Which types of cubic operator raise the lower bound

Example 1: FeN at 1.56 Å (quartet), in 6-31G

FeN, with its nuclei 1.56 Å apart along z. We keep 13 electrons in 26 localized ROHF/6-31G orbitals of the quartet, and freeze 20 core electrons. Filled in Hartree–Fock: 1 = d(Fe), 2 = d′(Fe), 3 = σ(Fe–N), 4 = s(N), 5 = p(N). Half filled: 6 = s(Fe), 7 = d′′(Fe), 8 = dxy(Fe). Empty: 9 = π*(Fe–N), 10 = σ*(Fe–N). Outer (empty, and beyond the valence shells): 11–22 = s, px, py, pz, px′, py′, pz′, dxy, dyz, dz², dxz, dx²−y² on Fe; 23–26 = s, px, py, pz on N.

H is the Hamiltonian in these orbitals, defined by its integrals rounded to doubles, and E₀ is its lowest quartet energy, in this finite basis and not the continuum. Energies are in millihartree, measured from the Hartree–Fock energy, rounded to −1316.38946 hartree. Hartree–Fock means the solution that our iterations reach, which need not be the lowest. Bounds are proved, rounding errors included, and other numbers are only computed. The bounds are rounded outwards, and the windows between them come from the printed numbers, as do percentages. A solve can stop short of its optimum, usually by under 0.1 millihartree, so two solves of the same program can differ slightly.

A lower bound L comes from a semidefinite program that writes H − L as a sum of squares, plus terms that vanish at this electron number and spin. The P, Q and G conditions supply the squares O†O in which O is a sum of terms a_p a_q (P), of terms a†_p a†_q (Q), or of terms a†_p a_q and a constant (G). The T2′ condition supplies (C + u)†(C + u) + (C + v)(C + v)†, whose three-body parts cancel. Here C is a sum of cubic terms a†_p a_q a_r, and u and v are sums of single annihilators. We take the state with S_z = S, and use the terms of T2′ that change S_z by ½. The dual program minimizes the energy over one- and two-electron density matrices that give the vanishing terms a zero mean and no allowed square a negative one. No real state need have these relaxed density matrices. A square's mean is a quadratic form in its coefficients, so each condition says that this form's matrix has no negative eigenvalue. To write it, we normal-order the terms with respect to Hartree–Fock, and count distinct products of spin-orbital operators as orthonormal.

An upper bound comes from a trial state, for which we try two or more choices of orbitals and starting point, suggested by a rough solve with T2′, and keep the most promising. Apart from the bound, we compute the state's second-order perturbation correction, from a random sample of its terms if there are too many to sum.

A selected-CI trial state of about 2 million determinants in natural orbitals gives E₀ ≤ −401.6, and second-order perturbation theory would lower its energy by 4.0. P, Q and G give E₀ ≥ −535.6, so the window between the bounds is 134.0 wide.

The whole T2′ matrix has rows for 26³ = 17576 index triples pqr. It gives E₀ ≥ −431.1, a window of 29.5. We now build it up by type, with u and v ranging over all orbitals. We sort the orbitals into classes: f = 1–5 (filled); h = 6–8 (half filled); e = 9, 10 (empty valence); o = 11–26 (outer). A pattern such as o†fo stands for the terms a†_p a_q a_r with p in o, one of q and r in f and the other in o, and ∗ is any orbital. Each round tries adding each of several patterns, and keeps the one that gains most. We stop after 11 rounds, or sooner if we have 94% of the whole matrix's gain or fewer than three candidates.

Before trying a change, we find the lowest and the fifth-lowest eigenvalue of the enlarged T2′ matrix at the present relaxed density matrices, in thousandths. A negative eigenvalue is a violation, and any above −0.05 is shown as 0.

We consider the patterns with at most one ∗. A round's candidates are those that hold under 45% of all triples and would add something, counting as one any that would add the same triples. If that makes 20 or more, we cut them down to those that would add at least 10% to our triples, or at least 2% of all triples. If there are more than twelve candidates, we make a quick estimate of the lowest eigenvalue with each, and try the seven with the lowest estimates, and four others at random.

Round 1. We try 11 of the 65 candidates.
pattern | new triples | lowest eigenvalue | fifth
f†f∗ | 1175 | −16.4 | −13.0
f†h∗ | 735 | −13.5 | −1.8
f†ee | 20 | 0 | 0
f†e∗ | 500 | −10.7 | −6.8
f†oo | 1280 | 0 | 0
f†o∗ | 2880 | −11.7 | −1.2
o†ee | 64 | 0 | 0
∗†ff | 650 | −6.3 | −1.1
∗†fh | 780 | −20.3 | −4.4
∗†fo | 4160 | −8.6 | −1.9
∗†oo | 6656 | −0.5 | −0.1
Gains (here and below, from the unrounded bounds), largest first: ∗†fo 1.9, f†f∗ 1.8, f†o∗ 1.0, ∗†ff 0.81, ∗†fh 0.45, f†e∗ 0.32, f†h∗ 0.12, f†ee 0.00, f†oo 0.00, o†ee 0.00, ∗†oo 0.00.
We add ∗†fo, which makes 4160 triples and gives E₀ ≥ −533.7, a window of 132.1.

Round 2, with ∗†fo. We try 11 of the 25 candidates.
pattern | new triples | lowest eigenvalue | fifth
f†f∗ | 375 | −24.8 | −20.6
f†h∗ | 735 | −23.2 | −7.7
f†e∗ | 500 | −23.1 | −13.0
f†oo | 1280 | −3.0 | −0.4
h†h∗ | 441 | −10.7 | −3.2
o†e∗ | 1600 | −6.7 | −3.4
∗†ff | 650 | −14.2 | −9.1
∗†fh | 780 | −32.4 | −9.4
∗†fe | 520 | −15.7 | −9.9
∗†eo | 1664 | −8.6 | −2.5
∗†oo | 6656 | −5.7 | −3.1
Gains, largest first: f†f∗ 7.8, ∗†ff 7.6, f†e∗ 6.9, ∗†fe 6.0, ∗†fh 4.8, o†e∗ 4.0, ∗†eo 3.6, ∗†oo 3.5, f†h∗ 2.9, h†h∗ 1.1, f†oo 0.93.
We add f†f∗, which makes 4535 triples and gives E₀ ≥ −525.9, a window of 124.3.

Round 3, with ∗†fo and f†f∗. We try 11 of the 24 candidates.
pattern | new triples | lowest eigenvalue | fifth
f†h∗ | 585 | −21.7 | −11.4
f†e∗ | 400 | −22.4 | −15.7
f†o∗ | 2080 | −12.0 | −5.9
h†h∗ | 441 | −29.1 | −20.9
e†oo | 512 | −1.0 | −0.3
e†o∗ | 832 | −3.2 | −2.3
o†h∗ | 2352 | −12.0 | −7.4
o†e∗ | 1600 | −9.9 | −6.2
∗†ff | 525 | −16.3 | −7.8
∗†fh | 630 | −26.6 | −13.0
∗†fe | 420 | −16.6 | −8.9
Gains, largest first: o†h∗ 10.2, h†h∗ 7.7, ∗†fh 7.6, o†e∗ 7.3, f†e∗ 7.2, ∗†ff 6.9, f†o∗ 6.0, ∗†fe 5.9, f†h∗ 4.3, e†o∗ 1.8, e†oo 0.51.
We add o†h∗, which makes 6887 triples and gives E₀ ≥ −515.7, a window of 114.1.

Round 4, with ∗†fo, f†f∗ and o†h∗. We try 11 of the 20 candidates.
pattern | new triples | lowest eigenvalue | fifth
f†ho | 480 | −2.1 | −1.2
f†h∗ | 585 | −21.6 | −11.3
f†e∗ | 400 | −21.6 | −14.2
f†o∗ | 2080 | −10.5 | −5.5
h†h∗ | 441 | −26.0 | −20.6
e†oo | 512 | −0.9 | −0.3
o†ff | 400 | −6.0 | −3.7
∗†ff | 525 | −17.9 | −9.2
∗†fe | 420 | −14.5 | −8.8
∗†eo | 1664 | −9.6 | −5.5
∗†oo | 6656 | −6.3 | −3.1
Gains, largest first: ∗†ff 13.3, h†h∗ 11.7, f†e∗ 8.6, ∗†fe 8.6, ∗†eo 8.6, ∗†oo 7.6, o†ff 7.3, f†o∗ 7.2, f†h∗ 6.2, f†ho 1.4, e†oo 0.60.
We add ∗†ff, which makes 7412 triples and gives E₀ ≥ −502.5, a window of 100.9.

Round 5, with ∗†fo, f†f∗, o†h∗ and ∗†ff. We try 11 of the 17 candidates.
pattern | new triples | lowest eigenvalue | fifth
f†h∗ | 585 | −23.6 | −9.4
f†e∗ | 400 | −17.2 | −11.3
h†h∗ | 441 | −32.9 | −22.8
e†oo | 512 | −0.7 | −0.2
e†o∗ | 832 | −3.3 | −2.0
o†e∗ | 1408 | −9.5 | −5.6
o†oo | 4096 | −2.5 | −1.3
∗†fe | 420 | −15.4 | −10.3
∗†ho | 960 | −7.1 | −4.0
∗†eo | 1664 | −7.5 | −5.3
∗†oo | 6656 | −4.1 | −2.6
Gains, largest first: ∗†fe 15.1, h†h∗ 14.7, o†e∗ 12.5, ∗†eo 8.0, f†e∗ 7.7, f†h∗ 6.3, ∗†oo 6.2, ∗†ho 4.7, o†oo 3.3, e†o∗ 2.9, e†oo 0.64.
We add ∗†fe, which makes 7832 triples and gives E₀ ≥ −487.3, a window of 85.7.

Round 6, with ∗†fo, f†f∗, o†h∗, ∗†ff and ∗†fe. We try 11 of the 16 candidates.
pattern | new triples | lowest eigenvalue | fifth
f†h∗ | 585 | −24.4 | −6.7
f†e∗ | 400 | −18.1 | −7.7
f†oo | 1280 | −1.4 | −0.6
h†h∗ | 441 | −32.8 | −22.9
e†o∗ | 832 | −3.0 | −1.9
o†eo | 1024 | −5.2 | −1.8
o†e∗ | 1088 | −7.3 | −2.8
o†oo | 4096 | −3.2 | −1.3
∗†ho | 960 | −5.9 | −3.7
∗†eo | 1664 | −6.9 | −4.3
∗†oo | 6656 | −3.9 | −2.3
Gains, largest first: h†h∗ 16.4, ∗†eo 7.6, f†h∗ 6.5, f†e∗ 6.5, ∗†ho 5.4, o†e∗ 5.1, ∗†oo 5.1, o†eo 3.7, o†oo 2.9, e†o∗ 2.7, f†oo 1.1.
We add h†h∗, which makes 8273 triples and gives E₀ ≥ −470.9, a window of 69.3.

Round 7, with ∗†fo, f†f∗, o†h∗, ∗†ff, ∗†fe and h†h∗. We try 11 of the 15 candidates.
pattern | new triples | lowest eigenvalue | fifth
f†h∗ | 585 | −9.6 | −5.9
f†e∗ | 400 | −12.1 | −7.9
f†o∗ | 2080 | −3.8 | −2.0
h†o∗ | 960 | −2.7 | −1.2
e†o∗ | 832 | −2.7 | −1.3
o†eo | 1024 | −6.3 | −1.8
o†e∗ | 1088 | −8.6 | −2.8
o†oo | 4096 | −2.8 | −1.0
∗†ho | 672 | −2.5 | −1.0
∗†eo | 1664 | −7.4 | −4.4
∗†oo | 6656 | −3.4 | −1.8
Gains, largest first: ∗†eo 8.2, f†e∗ 6.9, f†h∗ 6.5, o†e∗ 5.9, ∗†oo 5.1, f†o∗ 4.2, o†eo 4.1, o†oo 2.9, e†o∗ 2.8, ∗†ho 2.4, h†o∗ 2.0.
We add ∗†eo, which makes 9937 triples and gives E₀ ≥ −462.7, a window of 61.1.

Round 8, with ∗†fo, f†f∗, o†h∗, ∗†ff, ∗†fe, h†h∗ and ∗†eo.
pattern | new triples | lowest eigenvalue | fifth
f†ho | 480 | −0.9 | −0.4
f†h∗ | 585 | −9.3 | −5.7
f†oo | 1280 | −1.2 | −0.5
f†o∗ | 1760 | −1.7 | −0.8
h†oo | 768 | −0.7 | −0.3
e†oo | 512 | −0.3 | −0.1
e†o∗ | 704 | −2.4 | −0.7
o†oo | 4096 | −1.2 | −0.8
∗†ho | 672 | −2.7 | −1.1
∗†oo | 6656 | −2.2 | −1.5
Gains, largest first: f†h∗ 6.8, ∗†oo 5.0, ∗†ho 2.8, f†o∗ 2.6, o†oo 2.2, e†o∗ 2.0, f†ho 1.3, f†oo 1.2, h†oo 0.60, e†oo 0.45.
We add f†h∗, which makes 10522 triples and gives E₀ ≥ −456.0, a window of 54.4.

Round 9, with ∗†fo, f†f∗, o†h∗, ∗†ff, ∗†fe, h†h∗, ∗†eo and f†h∗. We try 11 of the 17 candidates.
pattern | new triples | lowest eigenvalue | fifth
f†ee | 20 | −7.4 | −3.3
f†oo | 1280 | −1.2 | −0.5
h†ee | 12 | −6.3 | −3.7
e†fh | 60 | −14.2 | −5.1
e†hh | 18 | −9.0 | −1.5
e†h∗ | 294 | −22.5 | −8.6
e†ee | 8 | −2.3 | −0.6
e†e∗ | 32 | −3.9 | −2.2
e†oo | 512 | −0.3 | −0.2
o†oo | 4096 | −1.2 | −0.7
∗†ee | 104 | −14.1 | −7.9
Gains, largest first: e†h∗ 13.5, ∗†ee 7.3, e†fh 7.0, f†ee 2.7, o†oo 2.3, e†hh 2.2, e†e∗ 2.1, h†ee 1.5, f†oo 1.3, e†ee 0.56, e†oo 0.45.
We add e†h∗, which makes 10816 triples and gives E₀ ≥ −442.5, a window of 40.9.

Round 10, with ∗†fo, f†f∗, o†h∗, ∗†ff, ∗†fe, h†h∗, ∗†eo, f†h∗ and e†h∗.
pattern | new triples | lowest eigenvalue | fifth
f†ee | 20 | −6.0 | −1.7
f†oo | 1280 | −1.1 | −0.5
h†ee | 12 | −1.5 | −0.7
h†oo | 768 | −0.5 | −0.2
e†ee | 8 | −2.2 | −0.6
e†oo | 512 | −0.3 | −0.2
o†ee | 64 | −2.9 | −1.5
o†oo | 4096 | −1.4 | −1.0
∗†ee | 104 | −9.5 | −4.0
∗†oo | 6656 | −2.2 | −1.5
Gains, largest first: ∗†ee 7.1, ∗†oo 5.8, o†oo 2.8, o†ee 2.4, f†ee 2.3, f†oo 1.3, h†ee 0.61, e†ee 0.55, h†oo 0.49, e†oo 0.48.
We add ∗†ee, which makes 10920 triples and gives E₀ ≥ −435.4, a window of 33.8.

So 62% of the triples gain 100.2 of the possible 104.5, or 96%.

Example 2: NBr at 1.47 Å (triplet), in 6-31G

The definitions and methods carry over from above, with every symbol now referring to this example.

NBr, with its nuclei 1.47 Å apart along z. We keep 12 electrons in 21 localized ROHF/6-31G orbitals of the triplet, and freeze 30 core electrons. Filled in Hartree–Fock: 1 = sp(N), 2 = σ(N–Br), 3 = πx(N–Br), 4 = πy(N–Br), 5 = s(Br). Half filled: 6 = πx*(N–Br), 7 = πy*(N–Br). Empty: 8 = σ*(N–Br). Outer (empty, and beyond the valence shells): 9–12 = s, px, py, pz on N; 13–21 = s, px, py, pz, dxy, dyz, dz², dxz, dx²−y² on Br.

H is the Hamiltonian in these orbitals, defined by its integrals rounded to doubles, and E₀ is its lowest triplet energy, in this finite basis and not the continuum. Energies are in millihartree, measured from the Hartree–Fock energy, rounded to −2626.25148 hartree.

A selected-CI trial state of about 1 million determinants in localized orbitals gives E₀ ≤ −127.7, and second-order perturbation theory would lower its energy by 0.05. P, Q and G give E₀ ≥ −158.5, so the window between the bounds is 30.8 wide.

The whole T2′ matrix has rows for 21³ = 9261 index triples pqr. It gives E₀ ≥ −128.6, a window of 0.9. We now build it up by type, with u and v ranging over all orbitals. We sort the orbitals into classes: d = 17–21 (outer d or f); f = 1–5 (filled); h = 6, 7 (half filled); e = 8 (empty valence); o = 9–16 (other outer). A pattern such as o†do stands for the terms a†_p a_q a_r with p in o, one of q and r in d and the other in o, and ∗ is any orbital. Each round tries adding each of several patterns, and keeps the one that gains most per new triple.

We consider the patterns with at most one ∗. If there are more than twelve candidates, we make a quick estimate of the lowest eigenvalue with each, and try the seven with the lowest ratio of that to (new triples)^0.6, and four others at random.

Round 1. We try 11 of the 115 candidates.
pattern | new triples | lowest eigenvalue | fifth
f†d∗ | 925 | 0 | 0
f†f∗ | 925 | −4.0 | −1.8
f†hh | 20 | 0 | 0
f†o∗ | 1360 | −4.2 | −2.8
h†f∗ | 370 | −0.6 | −0.3
e†f∗ | 185 | −0.7 | −0.5
o†fo | 640 | −1.3 | −0.7
o†f∗ | 1480 | −2.4 | −1.4
∗†ff | 525 | −5.3 | −1.8
∗†fe | 210 | −1.0 | 0
∗†fo | 1680 | −2.7 | −1.9
Gains (here and below, from the unrounded bounds), largest first: ∗†ff 2.7, o†f∗ 1.8, f†o∗ 1.5, f†f∗ 1.4, ∗†fo 1.4, o†fo 0.36, ∗†fe 0.03, h†f∗ 0.02, e†f∗ 0.02, f†d∗ 0.00, f†hh 0.00.
We add ∗†ff, which makes 525 triples and gives E₀ ≥ −155.8, a window of 28.1.

Round 2, with ∗†ff. We try 11 of the 74 candidates.
pattern | new triples | lowest eigenvalue | fifth
f†d∗ | 925 | −0.2 | −0.1
f†h∗ | 400 | −2.7 | −2.1
h†h∗ | 160 | −4.0 | −1.1
h†e∗ | 82 | −3.1 | −0.3
o†fh | 160 | −5.2 | −2.2
o†fo | 640 | −2.3 | −1.6
o†eo | 128 | −3.0 | −0.4
∗†fh | 420 | −6.4 | −3.0
∗†fe | 210 | −3.2 | −2.0
∗†hh | 84 | −3.6 | −0.6
∗†he | 84 | −2.7 | −0.3
Gains, largest first: ∗†fh 7.7, o†fh 3.9, ∗†fe 1.9, h†h∗ 1.8, o†fo 1.8, f†h∗ 1.6, o†eo 1.0, h†e∗ 0.87, ∗†he 0.80, ∗†hh 0.58, f†d∗ 0.11.
We add o†fh, which makes 685 triples and gives E₀ ≥ −151.9, a window of 24.2.

Round 3, with ∗†ff and o†fh. We try 11 of the 71 candidates.
pattern | new triples | lowest eigenvalue | fifth
d†oo | 320 | −0.2 | −0.1
f†fh | 100 | −3.3 | −1.1
h†df | 100 | 0 | 0
h†h∗ | 160 | −4.6 | −1.3
h†e∗ | 82 | −2.9 | −0.4
e†h∗ | 80 | −2.2 | −0.6
o†df | 400 | −0.2 | −0.1
o†eo | 128 | −3.0 | −0.5
∗†fh | 260 | −4.3 | −2.2
∗†hh | 84 | −2.6 | −1.3
∗†he | 84 | −2.9 | −0.9
Gains, largest first: ∗†fh 3.8, h†h∗ 2.4, e†h∗ 1.2, f†fh 0.95, ∗†hh 0.85, o†eo 0.81, ∗†he 0.79, h†e∗ 0.74, d†oo 0.27, o†df 0.12, h†df 0.03.
We add e†h∗, which makes 765 triples and gives E₀ ≥ −150.7, a window of 23.0.

Round 4, with ∗†ff, o†fh and e†h∗. We try 11 of the 70 candidates.
pattern | new triples | lowest eigenvalue | fifth
d†df | 250 | −0.1 | 0
d†fo | 400 | −0.1 | −0.1
f†fh | 100 | −3.0 | −1.6
h†f∗ | 320 | −3.6 | −1.0
h†h∗ | 160 | −4.5 | −2.3
h†e∗ | 82 | −2.8 | −0.5
o†eo | 128 | −3.0 | −0.5
o†oo | 512 | −1.4 | −0.8
∗†fh | 240 | −4.0 | −2.1
∗†hh | 80 | −3.0 | −2.2
∗†he | 80 | −2.7 | −0.7
Gains, largest first: h†h∗ 2.9, ∗†fh 2.8, h†f∗ 2.2, ∗†hh 1.1, f†fh 0.92, o†eo 0.77, o†oo 0.76, ∗†he 0.71, h†e∗ 0.68, d†fo 0.17, d†df 0.09.
We add h†h∗, which makes 925 triples and gives E₀ ≥ −147.8, a window of 20.1.

Round 5, with ∗†ff, o†fh, e†h∗ and h†h∗. We try 11 of the 60 candidates.
pattern | new triples | lowest eigenvalue | fifth
d†df | 250 | −0.2 | −0.1
d†dh | 100 | −0.1 | 0
f†dd | 125 | −0.1 | 0
f†fh | 100 | −3.6 | −1.7
f†h∗ | 400 | −4.8 | −3.5
f†e∗ | 205 | −2.9 | −1.6
e†f∗ | 140 | −2.8 | −0.9
o†eo | 128 | −2.1 | −0.4
∗†dh | 360 | −0.1 | −0.1
∗†fh | 200 | −3.6 | −1.7
∗†fe | 210 | −3.3 | −1.7
Gains, largest first: ∗†fe 2.4, f†h∗ 1.9, f†e∗ 1.6, ∗†fh 1.5, e†f∗ 1.1, f†fh 0.95, o†eo 0.64, d†df 0.13, ∗†dh 0.09, d†dh 0.05, f†dd 0.01.
We add ∗†fe, which makes 1135 triples and gives E₀ ≥ −145.4, a window of 17.7.

Round 6, with ∗†ff, o†fh, e†h∗, h†h∗ and ∗†fe. We try 11 of the 54 candidates.
pattern | new triples | lowest eigenvalue | fifth
d†df | 250 | −0.1 | −0.1
f†dd | 125 | 0 | 0
f†f∗ | 750 | −3.7 | −2.1
f†ho | 160 | −1.7 | −0.4
f†h∗ | 400 | −4.0 | −2.8
f†e∗ | 155 | −1.4 | −0.6
h†d∗ | 330 | −0.1 | 0
e†f∗ | 130 | −1.3 | −0.6
o†eo | 128 | −1.6 | −1.3
∗†fh | 200 | −3.2 | −1.3
∗†ho | 576 | −2.5 | −1.2
Gains, largest first: f†f∗ 2.8, f†h∗ 2.0, ∗†ho 2.0, ∗†fh 1.6, e†f∗ 0.93, o†eo 0.92, f†e∗ 0.73, f†ho 0.72, d†df 0.20, h†d∗ 0.07, f†dd 0.01.
We add ∗†fh, which makes 1335 triples and gives E₀ ≥ −143.8, a window of 16.1.

Round 7, with ∗†ff, o†fh, e†h∗, h†h∗, ∗†fe and ∗†fh. We try 11 of the 48 candidates.
pattern | new triples | lowest eigenvalue | fifth
d†f∗ | 650 | −0.3 | −0.1
d†ho | 160 | −0.1 | −0.1
f†do | 400 | −0.1 | 0
f†ho | 160 | −1.3 | −0.2
h†fo | 160 | −0.9 | −0.5
o†fo | 640 | −3.3 | −2.3
o†ho | 256 | −2.9 | −1.4
o†h∗ | 480 | −3.1 | −1.9
o†e∗ | 248 | −1.9 | −1.4
∗†ho | 576 | −3.1 | −1.6
∗†eo | 336 | −2.1 | −1.6
Gains, largest first: o†fo 5.0, o†h∗ 4.2, ∗†ho 2.7, ∗†eo 2.0, o†ho 1.8, o†e∗ 1.5, h†fo 1.0, f†ho 0.65, d†f∗ 0.46, d†ho 0.07, f†do 0.04.
We add o†h∗, which makes 1815 triples and gives E₀ ≥ −139.6, a window of 11.9.

Round 8, with ∗†ff, o†fh, e†h∗, h†h∗, ∗†fe, ∗†fh and o†h∗. We try 11 of the 38 candidates.
pattern | new triples | lowest eigenvalue | fifth
d†do | 400 | −0.2 | −0.1
d†f∗ | 650 | −0.3 | −0.1
f†h∗ | 300 | −1.5 | −0.7
f†oo | 320 | −1.3 | −0.9
f†o∗ | 1360 | −3.0 | −2.0
e†o∗ | 240 | −1.0 | −0.6
o†df | 400 | −0.3 | −0.1
o†do | 640 | −0.1 | −0.1
o†fo | 640 | −2.1 | −1.6
o†e∗ | 216 | −1.2 | −0.9
∗†eo | 336 | −1.5 | −1.0
Gains, largest first: f†o∗ 4.5, o†fo 4.3, ∗†eo 1.7, f†h∗ 1.5, e†o∗ 1.1, f†oo 1.0, o†e∗ 0.90, d†f∗ 0.53, o†df 0.25, o†do 0.18, d†do 0.17.
We add o†fo, which makes 2455 triples and gives E₀ ≥ −135.3, a window of 7.6.

Round 9, with ∗†ff, o†fh, e†h∗, h†h∗, ∗†fe, ∗†fh, o†h∗ and o†fo. We try 11 of the 36 candidates.
pattern | new triples | lowest eigenvalue | fifth
d†o∗ | 1360 | −0.3 | −0.2
f†h∗ | 300 | −1.0 | −0.5
f†oo | 320 | −0.5 | −0.3
f†o∗ | 1360 | −1.9 | −1.0
h†f∗ | 260 | −0.5 | −0.2
e†o∗ | 240 | −0.7 | −0.4
o†d∗ | 1320 | −0.4 | −0.2
o†e∗ | 216 | −0.8 | −0.4
∗†do | 1680 | −0.2 | −0.2
∗†ho | 320 | −0.7 | −0.2
∗†eo | 336 | −1.0 | −0.7
Gains, largest first: f†o∗ 3.2, ∗†eo 1.6, f†h∗ 1.4, e†o∗ 0.98, d†o∗ 0.82, h†f∗ 0.79, ∗†ho 0.73, f†oo 0.61, o†d∗ 0.57, o†e∗ 0.57, ∗†do 0.38.
We add ∗†eo, which makes 2791 triples and gives E₀ ≥ −133.6, a window of 5.9.

Round 10, with ∗†ff, o†fh, e†h∗, h†h∗, ∗†fe, ∗†fh, o†h∗, o†fo and ∗†eo. We try 11 of the 34 candidates.
pattern | new triples | lowest eigenvalue | fifth
d†d∗ | 925 | −0.2 | −0.1
d†f∗ | 650 | −0.2 | −0.1
f†d∗ | 925 | −0.3 | −0.1
f†h∗ | 300 | −0.9 | −0.5
f†oo | 320 | −0.4 | −0.3
f†o∗ | 1280 | −1.1 | −0.6
h†o∗ | 448 | −0.4 | −0.1
e†o∗ | 224 | −0.5 | −0.2
∗†do | 1680 | −0.2 | −0.1
∗†fo | 1040 | −0.7 | −0.5
∗†ho | 320 | −0.7 | −0.1
Gains, largest first: f†o∗ 2.1, ∗†fo 1.9, f†h∗ 1.3, ∗†ho 0.72, f†oo 0.68, h†o∗ 0.66, f†d∗ 0.56, d†f∗ 0.55, e†o∗ 0.51, d†d∗ 0.49, ∗†do 0.37.
We add f†h∗, which makes 3091 triples and gives E₀ ≥ −132.3, a window of 4.6.

Round 11, with ∗†ff, o†fh, e†h∗, h†h∗, ∗†fe, ∗†fh, o†h∗, o†fo, ∗†eo and f†h∗. We try 11 of the 31 candidates.
pattern | new triples | lowest eigenvalue | fifth
d†d∗ | 925 | −0.2 | −0.1
d†oo | 320 | −0.1 | −0.1
f†df | 250 | 0 | 0
f†oo | 320 | −0.4 | −0.3
f†o∗ | 1120 | −0.7 | −0.4
h†d∗ | 330 | −0.1 | 0
h†o∗ | 448 | −0.4 | −0.1
e†o∗ | 224 | −0.4 | −0.1
o†df | 400 | −0.3 | −0.1
∗†fo | 1040 | −0.5 | −0.3
∗†oo | 1344 | −0.6 | −0.5
Gains, largest first: f†o∗ 1.4, ∗†fo 1.4, ∗†oo 1.2, f†oo 0.75, d†d∗ 0.47, h†o∗ 0.45, e†o∗ 0.40, o†df 0.33, d†oo 0.11, h†d∗ 0.10, f†df 0.09.
We add f†oo, which makes 3411 triples and gives E₀ ≥ −131.6, a window of 3.9.

So 37% of the triples gain 26.9 of the possible 29.9, or 90%.